Shifting the density of five strictly correlated atoms on 10 sites of a honeycomb lattice

A finite lattice model has five atoms, at most one per site. Along two unit vectors at 60°, the sites are A (2,0), B (4,0), C (2,1), D (3,1), E (0,2), F (1,2), G (3,2), H (1,3), J (2,3), K (0,4):

    A   B
     C D
  E F   G
     H J
    K

The soft-core pair energy 200/(1 + r⁶/8) is rounded to w = 178, 46, 22, 5, 2, 1, 0 at squared distances r² = 1, 3, 4, 7, 9, 12, 16. For 0 ≤ x ≤ 0.9 the mean occupations are ρ = A 0.3, B 0.4, C 0.6, D 0.9, E 1 − x, F 0.6, G 0.5, H 0.3, J 0.3, K 0.1 + x. A plan is a mixture of configurations (lists of occupied sites) with these means, and V(x) is the least mean repulsion of any plan.

The pair energies are
   B   C   D  E   F   G   H   J   K
A 22 178  46 22  46   5   5   2   1
B     46 178  1   5  46   2   5   0
C        178 46 178  46  46  22   5
D             5  46 178  22  46   2
E               178   2  46   5  22
F                    22 178  46  46
G                        46 178   5
H                           178 178
J                                46

Lower bounds. For a potential u on the sites, let c be the least of repulsion minus summed u over the 252 configurations. Averaging over a plan gives V(x) ≥ c + Σ u_i ρ_i(x), a line of slope u_K − u_E. Each u below is optimal at the stated x, and a configuration that attains c is in brackets.
1. At x = 0, u = (78, 155, 390, 447, 171, 373, 200, 126, 88, 0) has c = 550 − 1269 = −719 (ADEFG) and Σuρ = 1280.7 − 171x, so V ≥ 561.7 − 171x.
2. At x = 0.9, u = (12, 107, 302, 395, 0, 238, 156, 257, 84, 91) has c = 397 − 892 = −495 (ADFGK) and Σuρ = 915.3 + 91x, so V ≥ 420.3 + 91x.
3. Lines 1 and 2 cross at x ≈ 0.54, where u = (0, 95, 290, 383, 109, 347, 140, 180, 68, 14) has c = 397 − 884 = −487 (ADFGK) and Σuρ = 1019.7 − 95x, so V ≥ 532.7 − 95x.
4. Lines 1 and 3 cross at x ≈ 0.38, where u = (44, 117, 352, 423, 153, 373, 162, 130, 54, 0) has c = 550 − 1155 = −605 (ADEFG) and Σuρ = 1164.9 − 153x, so V ≥ 559.9 − 153x.
5. Lines 2 and 3 cross at x ≈ 0.60, where u = (12, 107, 302, 395, 0, 238, 152, 253, 80, 87) has c = 397 − 884 = −487 (ADFGK) and Σuρ = 910.5 + 87x, so V ≥ 423.5 + 87x.
6. Lines 3 and 4 cross at x ≈ 0.47, where u = (26, 99, 334, 405, 135, 373, 144, 148, 54, 0) has c = 442 − 993 = −551 (ADEFJ) and Σuρ = 1103.7 − 135x, so V ≥ 552.7 − 135x.

Upper bounds. At both ends, and wherever the highest line changes, a plan attains it:
x = 0: 0.3 ADEFG + 0.2 BCDEH + 0.1 BCEFG + 0.1 BDEFJ + 0.1 CDEFJ + 0.1 CDEGH + 0.1 CDEJK costs 0.3·550 + 0.2·570 + 0.1·570 + 0.1·515 + 0.1·750 + 0.1·615 + 0.1·377 = 561.7.
Lines 1 and 4, x = 1.8/18 = 0.1: 0.3 ADEFG + 0.2 BCDEH + 0.1 BCFGK + 0.1 BDEFJ + 0.1 CDEFJ + 0.1 CDEGH + 0.1 CDEJK costs 0.3·550 + 0.2·570 + 0.1·399 + 0.1·515 + 0.1·750 + 0.1·615 + 0.1·377 = 544.6.
Lines 4 and 6, x = 7.2/18 = 0.4: 0.3 ADFGK + 0.2 BCDEH + 0.1 BCFGK + 0.1 BDEFJ + 0.1 CDEFJ + 0.1 CDEGH + 0.1 CDEJK costs 0.3·397 + 0.2·570 + 0.1·399 + 0.1·515 + 0.1·750 + 0.1·615 + 0.1·377 = 498.7.
Lines 6 and 3, x = 20/40 = 0.5: 0.3 ADFGK + 0.2 BCDEH + 0.1 BCFGK + 0.1 BDEFJ + 0.1 CDEGH + 0.1 CDEJK + 0.1 CDFJK costs 0.3·397 + 0.2·570 + 0.1·399 + 0.1·515 + 0.1·615 + 0.1·377 + 0.1·615 = 485.2.
Lines 3 and 5, x = 109.2/182 = 0.6: 0.3 ADFGK + 0.2 BCDEH + 0.1 BCFGK + 0.1 BDFJK + 0.1 CDEGH + 0.1 CDEJK + 0.1 CDFJK costs 0.3·397 + 0.2·570 + 0.1·399 + 0.1·420 + 0.1·615 + 0.1·377 + 0.1·615 = 475.7.
Lines 5 and 2, x = 3.2/4 = 0.8: 0.3 ADFGK + 0.2 BCDHK + 0.1 BCFGK + 0.1 BDFJK + 0.1 CDEGH + 0.1 CDEJK + 0.1 CDFJK costs 0.3·397 + 0.2·657 + 0.1·399 + 0.1·420 + 0.1·615 + 0.1·377 + 0.1·615 = 493.1.
x = 0.9: 0.3 ADFGK + 0.2 BCDHK + 0.1 BCFGK + 0.1 BDFJK + 0.1 CDEJK + 0.1 CDFJK + 0.1 CDGHK costs 0.3·397 + 0.2·657 + 0.1·399 + 0.1·420 + 0.1·377 + 0.1·615 + 0.1·706 = 502.2.
Mixing neighbouring plans attains it in between, so V is exact throughout. Its greatest sag below its end-to-end chord is 46.33, and relative to that the largest gap was 26% with 2 lines, 11% with 3 and 2.7% with 4 or 5.

At a kink two potentials are optimal, so their difference stops a combination of counts n from fluctuating:
x | slope | in every optimal plan
0.1 | −171 → −153 | 21n(H) + 19n(FK) + 10n(E) + 7n(D) + 2n(AJ) = 38, and also n(DFHK) = 2
0.4 | −153 → −135 | 2n(H) + n(FJK) = 2
0.5 | −135 → −95 | 29n(H) + 20n(JK) + 11n(BG) + 2n(D) − 9n(C) = 33, and also n(ACEF) = 2
0.6 | −95 → 87 | 61n(HK) − 121n(EF) = −60
0.8 | 87 → 91 | n(GHJK) = 2
For any bias b between −95 and 87, V(x) − bx is least at x = 0.6.